A local energy with a node for a well between two plateaus

(a) A particle on the line has H = −d²/dx² + V with V = (1/2) tanh⁴x − 2 tanh³x + 12 tanh²x (ħ²/2m = 1). E₀ < E₁ < … are its levels. Bound the excited level E₁.
(b) As in (a), with V = tanh⁴x − 2 tanh³x + 12 tanh²x.
(c) As in (a), with V = 9 tanh⁴x − 2 tanh³x + 12 tanh²x.

Bounds are rounded outwards (lower ones down, upper ones up). Gaps and percentages come from the rounded numbers as printed.

(a) Put t = tanh x ∈ (−1, 1), so that t′ = 1 − t² and V = t⁴/2 − 2t³ + 12t², which tends to 29/2 on the left and 21/2 on the right.

Let ξ = P exp(−∫W dx) have one node. States that vanish at ξ's node form a subspace of codimension one, on which Barta's argument works on each side, so E₁ ≥ inf U with U = Hξ/ξ = V + W′ − W² + (2WP′ − P″)/P. W is chosen to cancel the pole, and primes mean d/dx.

Take P = t − 1/10 and W = 2t − 3/10. Then
  2WP′ − P″ = −6t³ + 3t²/5 + 6t − 3/5 = (6 − 6t²)(t − 1/10)
  V + W′ − W² = t⁴/2 − 2t³ + 6t² + 6t/5 + 191/100
  U = t⁴/2 − 2t³ + 6t/5 + 791/100
  U − 189/25 = t⁴/2 − 2t³ + 6t/5 + 7/20 = (t + 5/12)²[(1 − t)(23/12 − t/2) + 1/96] + (59t/4320 + 1067/69120) ≥ 0
so E₁ ≥ 189/25 = 7.56.

Upper bound. The eigenvalues of H on any two-dimensional subspace, its Ritz values, lie above E₀ and E₁ in turn. Take φ = e^(x/3) sech²x and the orthogonal χ = (t − 1/6)φ. Matrix elements are taken as (g, Hh) = ∫(g′h′ + Vgh). Averaging over the normalized φ², (n + 4)⟨tⁿ⁺¹⟩ = n⟨tⁿ⁻¹⟩ + (2/3)⟨tⁿ⟩, so ⟨t⟩ = 1/6, ⟨t²⟩ = 2/9, ⟨t³⟩ = 13/162, ⟨t⁴⟩ = 25/243, ⟨t⁵⟩ = 71/1458 and ⟨t⁶⟩ = 1196/19683. Then
  (φ, Hφ) = ⟨t⁴/2 − 2t³ + 16t² − 4t/3 + 1/9⟩ = 25/486 − 13/81 + 32/9 − 2/9 + 1/9 = 1621/486
  (φ, Hχ) = ⟨t⁵/2 − 25t⁴/12 + 55t³/3 − 13t²/3 − 5t/3 + 17/54⟩ = 71/2916 − 625/2916 + 715/486 − 26/27 − 5/18 + 17/54 = 259/729
  (χ, Hχ) = ⟨t⁶/2 − 13t⁵/6 + 1561t⁴/72 − 145t³/18 − 44t²/9 + 34t/27 + 289/324⟩ = 598/19683 − 923/8748 + 39025/17496 − 1885/2916 − 88/81 + 17/81 + 289/324 = 240035/157464
  ‖χ‖² = ⟨t² − t/3 + 1/36⟩ = 2/9 − 1/18 + 1/36 = 7/36
The Ritz values solve (E − 1621/486)(E − 240035/30618) = 38332/59049, so E₀ ≤ 171079/30618 − √((34478/15309)² + 38332/59049) < 3.1957 and E₁ ≤ 171079/30618 + √((34478/15309)² + 38332/59049) < 7.9795.

So 7.5600 ≤ E₁ ≤ 7.9795, a gap of 8.4% of the spacing E₁ − E₀ (4.97). Numerically (uncertified) E₁ ≈ 7.97410. On the same scale the lower bound misses it by 8.3%, and the upper by 0.11%.

(b) Put t = tanh x ∈ (−1, 1), so that t′ = 1 − t² and V = t⁴ − 2t³ + 12t², which tends to 15 on the left and 11 on the right.

Take P = t − 1/15 and W = 2t − 1/5. Then
  2WP′ − P″ = −6t³ + 2t²/5 + 6t − 2/5 = (6 − 6t²)(t − 1/15)
  V + W′ − W² = t⁴ − 2t³ + 6t² + 4t/5 + 49/25
  U = t⁴ − 2t³ + 4t/5 + 199/25
  U − 194/25 = t⁴ − 2t³ + 4t/5 + 1/5 = (1 − t)[(t + 1/3)²(5/3 − t) + 2/135] ≥ 0
so E₁ ≥ 194/25 = 7.76.

Upper bound. Take φ = e^(x/4) sech²x and the orthogonal χ = (t − 1/8)φ. Averaging over the normalized φ², (n + 4)⟨tⁿ⁺¹⟩ = n⟨tⁿ⁻¹⟩ + (1/2)⟨tⁿ⟩, so ⟨t⟩ = 1/8, ⟨t²⟩ = 17/80, ⟨t³⟩ = 19/320, ⟨t⁴⟩ = 61/640, ⟨t⁵⟩ = 73/2048 and ⟨t⁶⟩ = 225/4096. Then
  (φ, Hφ) = ⟨t⁴ − 2t³ + 16t² − t + 1/16⟩ = 61/640 − 19/160 + 17/5 − 1/8 + 1/16 = 2121/640
  (φ, Hχ) = ⟨t⁵ − 17t⁴/8 + 73t³/4 − 13t²/4 − 29t/16 + 31/128⟩ = 73/2048 − 1037/5120 + 1387/1280 − 221/320 − 29/128 + 31/128 = 495/2048
  (χ, Hχ) = ⟨t⁶ − 9t⁵/4 + 1377t⁴/64 − 193t³/32 − 43t²/8 + 31t/32 + 961/1024⟩ = 225/4096 − 657/8192 + 83997/40960 − 3667/10240 − 731/640 + 31/256 + 961/1024 = 6491/4096
  ‖χ‖² = ⟨t² − t/4 + 1/64⟩ = 17/80 − 1/32 + 1/64 = 63/320
The Ritz values solve (E − 2121/640)(E − 32455/4032) = 136125/458752, so E₀ ≤ 458173/80640 − √((190927/80640)² + 136125/458752) < 3.253 and E₁ ≤ 458173/80640 + √((190927/80640)² + 136125/458752) < 8.112.

So 7.760 ≤ E₁ ≤ 8.112, a gap of 6.9% of the spacing E₁ − E₀ (5.07). Numerically (uncertified) E₁ ≈ 8.1009. On the same scale the lower bound misses it by 6.7%, and the upper by 0.22%.

(c) Put t = tanh x ∈ (−1, 1), so that t′ = 1 − t² and V = 9t⁴ − 2t³ + 12t², which tends to 23 on the left and 19 on the right.

Take P = t − 1/40 and W = 11t/4 − 3/32. Then
  2WP′ − P″ = −15t³/2 + 3t²/16 + 15t/2 − 3/16 = (15/2 − 15t²/2)(t − 1/40)
  V + W′ − W² = 9t⁴ − 2t³ + 27t²/16 + 33t/64 + 2807/1024
  U = 9t⁴ − 2t³ − 93t²/16 + 33t/64 + 10487/1024
  U − 73/8 = 9t⁴ − 2t³ − 93t²/16 + 33t/64 + 1143/1024 = 9(t² − t/9 − 1/3)² + (11/144)(t − 87/88)² + 117/2816 ≥ 0
so E₁ ≥ 73/8 = 9.125.

Upper bound. Take φ = e^(x/4) sech³x and the orthogonal χ = (t − 1/12)φ. Averaging over the normalized φ², (n + 6)⟨tⁿ⁺¹⟩ = n⟨tⁿ⁻¹⟩ + (1/2)⟨tⁿ⟩, so ⟨t⟩ = 1/12, ⟨t²⟩ = 25/168, ⟨t³⟩ = 27/896, ⟨t⁴⟩ = 827/16128, ⟨t⁵⟩ = 943/64512 and ⟨t⁶⟩ = 1031/43008. Then
  (φ, Hφ) = ⟨9t⁴ − 2t³ + 21t² − 3t/2 + 1/16⟩ = 827/1792 − 27/448 + 25/8 − 1/8 + 1/16 = 6207/1792
  (φ, Hχ) = ⟨9t⁵ − 11t⁴/4 + 145t³/6 − 7t²/2 − 45t/16 + 47/192⟩ = 943/7168 − 9097/64512 + 1305/1792 − 25/48 − 15/64 + 47/192 = 6721/32256
  (χ, Hχ) = ⟨9t⁶ − 7t⁵/2 + 1363t⁴/48 − 433t³/72 − 15t²/2 + 47t/48 + 2209/2304⟩ = 3093/14336 − 943/18432 + 1127201/774144 − 1299/7168 − 125/112 + 47/576 + 2209/2304 = 1055717/774144
  ‖χ‖² = ⟨t² − t/6 + 1/144⟩ = 25/168 − 1/72 + 1/144 = 143/1008
The Ritz values solve (E − 6207/1792)(E − 81209/8448) = 315887/1032192, so E₀ ≤ 386647/59136 − √((22727/7392)² + 315887/1032192) < 3.415 and E₁ ≤ 386647/59136 + √((22727/7392)² + 315887/1032192) < 9.663.

So 9.125 ≤ E₁ ≤ 9.663, a gap of 8.6% of the spacing E₁ − E₀ (6.29). Numerically (uncertified) E₁ ≈ 9.6419. On the same scale the lower bound misses it by 8.2%, and the upper by 0.34%.